A donor in a prolate valley and a magnetic field

The masses along x, y and z are 1, 1 and 2. In effective atomic units H = ½(p_x + A_x)² + ½(p_y + A_y)² + 0.25p_z² − 1/r, with A = 1.5(−y, x, 0) for a field B = 3. Enclose E, the lowest level with L_z = m = −2 and even parity under z → −z, in the 3D continuum.

Bounds are rounded outwards (lower ones down, upper ones up). Gaps and percentages come from the printed numbers.

Without the attraction the spectrum starts at E₀ = 1.5, the lowest Landau level.

Lowering every inverse mass to 0.5 and dropping the harmonic term leaves a Coulomb level with n = 3, so E ≥ −1/(2·0.5·3²) − 3 ≥ −3.1112. The kinetic energy contains 0.25(p_x² + p_y² + p_z²) and 0.25(p_x² + p_y²). Each can take part of the charge, as a Coulomb problem in 3 and 2 dimensions with n ≥ 3 and 5/2. Shares in the ratio 4.5 : 3.125 give E ≥ −1/15.25 − 3 ≥ −3.0656. From above, the trial function r² e^(−λr) with nℓ = 3d has ⟨H⟩ = (13/28)λ² − (1/3)λ − 3 + 13.5/λ², and λ = 2.4 gives E ≤ 1.2181.

To prove E ≥ ε, show that H − ε has no negative eigenvalue. For a share t of the kinetic energy, write H − ε = [t(p² + λ²)/2 − 1/r] + W. The bracket is diagonal in the Sturmians, which are Coulomb functions with the common exponent λ and ⟨1/r⟩ = 1. Its entries are tλn − 1, with n = radial nodes + ℓ + 1, so only the first few are negative. W is a sum of squares ‖Xψ‖². Projecting each Xψ on a few Sturmians can only lower it, and leaves a finite matrix (Bazley–Fox).

Take t = 0.5, λ = 0.32 and ε = −0.7757, so that W = 0.25|p_x − ip_y − 1.5i(x − iy)|² + 0.5625(x² + y²) + 0.0001 in this sector, where |X|² means X†X. Drop the last term, which is positive. Let c₁ to c₈ be ψ's coefficients on (nℓ) = 3d, 4d, 5d, 5g, 6d, 6g, 7d, 7g. The bracket is nonnegative on all others, and on these it gives
  −0.52c₁² − 0.36c₂² − 0.2c₃² − 0.2c₄² − 0.04c₅² − 0.04c₆² + 0.12c₇² + 0.12c₈².
Projected on n ≤ 5, the term in |p_x − ip_y − 1.5i(x − iy)|² adds
  597.09(c₁ − 1.2531c₂ + 0.68134c₃ − 0.32603c₄ − 0.14306c₅ + 0.10390c₆ + 0.0015736c₇ − 9.1691e-4 c₈)²
  + 888.49(c₂ − 1.6337c₃ + 0.17238c₄ + 1.0074c₅ − 0.36325c₆ − 0.22289c₇ + 0.12987c₈)².
The term in x² + y² adds
  617.98(c₁ − (√6/2)c₂ + (√21/7)c₃ − (5√7/42)c₄ − (√14/28)c₅ + (√70/84)c₆)²
  + 926.97(c₂ − (3√14/7)c₃ + (5√42/189)c₄ + (3√21/14)c₅ − 0.35241c₆ − (√21/21)c₇ + 0.12715c₈)²
  + 535.58(c₃ − (31√6/52)c₅ + (3√6/13)c₇)²
  + 619.89(c₄ − (7√10/26)c₆ + (2√55/65)c₈)²
  + 124.78(c₅ − (2/3)c₇)²
  + 399.44(c₆ − (√22/11)c₈)².
The sum has the diagonal 1215, 3680, 5832, 798, 3086, 1094, 315, 135. Eliminating c₈ down to c₁ gives the pivots 135, 295, 56.1, 320, 6.04, 142, 58.2, 5.19. With no negative pivots, E ≥ −0.7757.

Now every square is projected on n ≤ N + 1 and ℓ ≤ max ℓ + 1. The upper bound is Rayleigh–Ritz's on n ≤ N, with its own λ, and both are checked in interval arithmetic.
N | max ℓ | functions | λ | t | lower | upper | gap/binding | seconds, given λ
3 | 2 | 1 | 2.9 | 0.076 | 0.834 | 1.22 | 0.63 | 0.05
4 | 3 | 2 | 3 | 0.071 | 0.854 | 1.04 | 0.30 | 0.05
5 | 4 | 4 | 2.8 | 0.073 | 0.8774 | 0.934 | 0.092 | 0.05
7 | 6 | 9 | 2.8 | 0.073 | 0.8834 | 0.8933 | 0.016 | 0.06
9 | 8 | 16 | 2.8 | 0.073 | 0.88434 | 0.8869 | 0.0042 | 0.06
12 | 11 | 30 | 4 | 0.049 | 0.884562 | 0.88483 | 4.4e-4 | 0.06
16 | 15 | 56 | 4 | 0.049 | 0.8845938 | 0.884611 | 2.8e-5 | 0.07
22 | 19 | 108 | 5 | 0.036 | 0.88459521 | 0.8845964 | 1.9e-6 | 0.09
30 | 23 | 198 | 6 | 0.027 | 0.884595283 | 0.884595365 | 1.3e-7 | 0.1
The binding energy obeys 0.615404635 ≤ E₀ − E ≤ 0.615404717, and relative gaps use its lower end. The earlier lower bounds fall short of the best upper one by 649% (heaviest mass), 642% (split charge) and 270% (the worked projection).

At N = 16 and ε = 0.8845938, W = 0.4755|p_x − ip_y − 1.5i(x − iy)|² + 0.055125(x² + y²) + 0.2255p_z² + 0.0029062. Without the term in |p_x − ip_y − 1.5i(x − iy)|², the bound is 0.60; without x² + y², the bound is 0.77; without p_z², the bound is 0.75.

Keeping only the lowest angular momenta, at N = 16 and the same λ, with t searched afresh:
max ℓ | its weight in ψ at N = 30 (uncertified) | lower | upper
2 | 0.9142 | 0.860 | 0.945
4 | 0.0736 | 0.8804 | 0.898
6 | 0.0103 | 0.88386 | 0.8878
8 | 0.0016 | 0.88445 | 0.88541
10 | 2.9e-4 | 0.884566 | 0.88481

The best Ritz function's moments (uncertified), with the first trial's in brackets, are ⟨1/r⟩ ≈ 0.704 (0.800), ⟨x² + y²⟩ ≈ 1.88 (2.08), ⟨z²⟩ ≈ 0.841 (0.347), ⟨p_x² + p_y²⟩ ≈ 4.78 (4.94) and ⟨p_z²⟩ ≈ 0.312 (0.823).

Varying B:
B | E₀ | binding at least | at most
0.9 | 0.45 | 0.36673 | 0.36674
2.1 | 1.05 | 0.52810 | 0.52811
3 | 1.5 | 0.61540 | 0.61541
4.2 | 2.1 | 0.71049 | 0.71050

The sector's lowest level of H + gp_z² is concave in g, and its slope is the mean ⟨p_z²⟩. So the chords between lower bounds at ±g and E ≤ 0.884595365 enclose that mean.
g | lower at g | lower at −g | mean ≥ | ≤
0.07 | 0.904380420 | 0.859995641 | 0.282 | 0.352
0.007 | 0.886753776 | 0.882390028 | 0.3083 | 0.3151
0.0008 | 0.884844293 | 0.884345661 | 0.31116 | 0.31213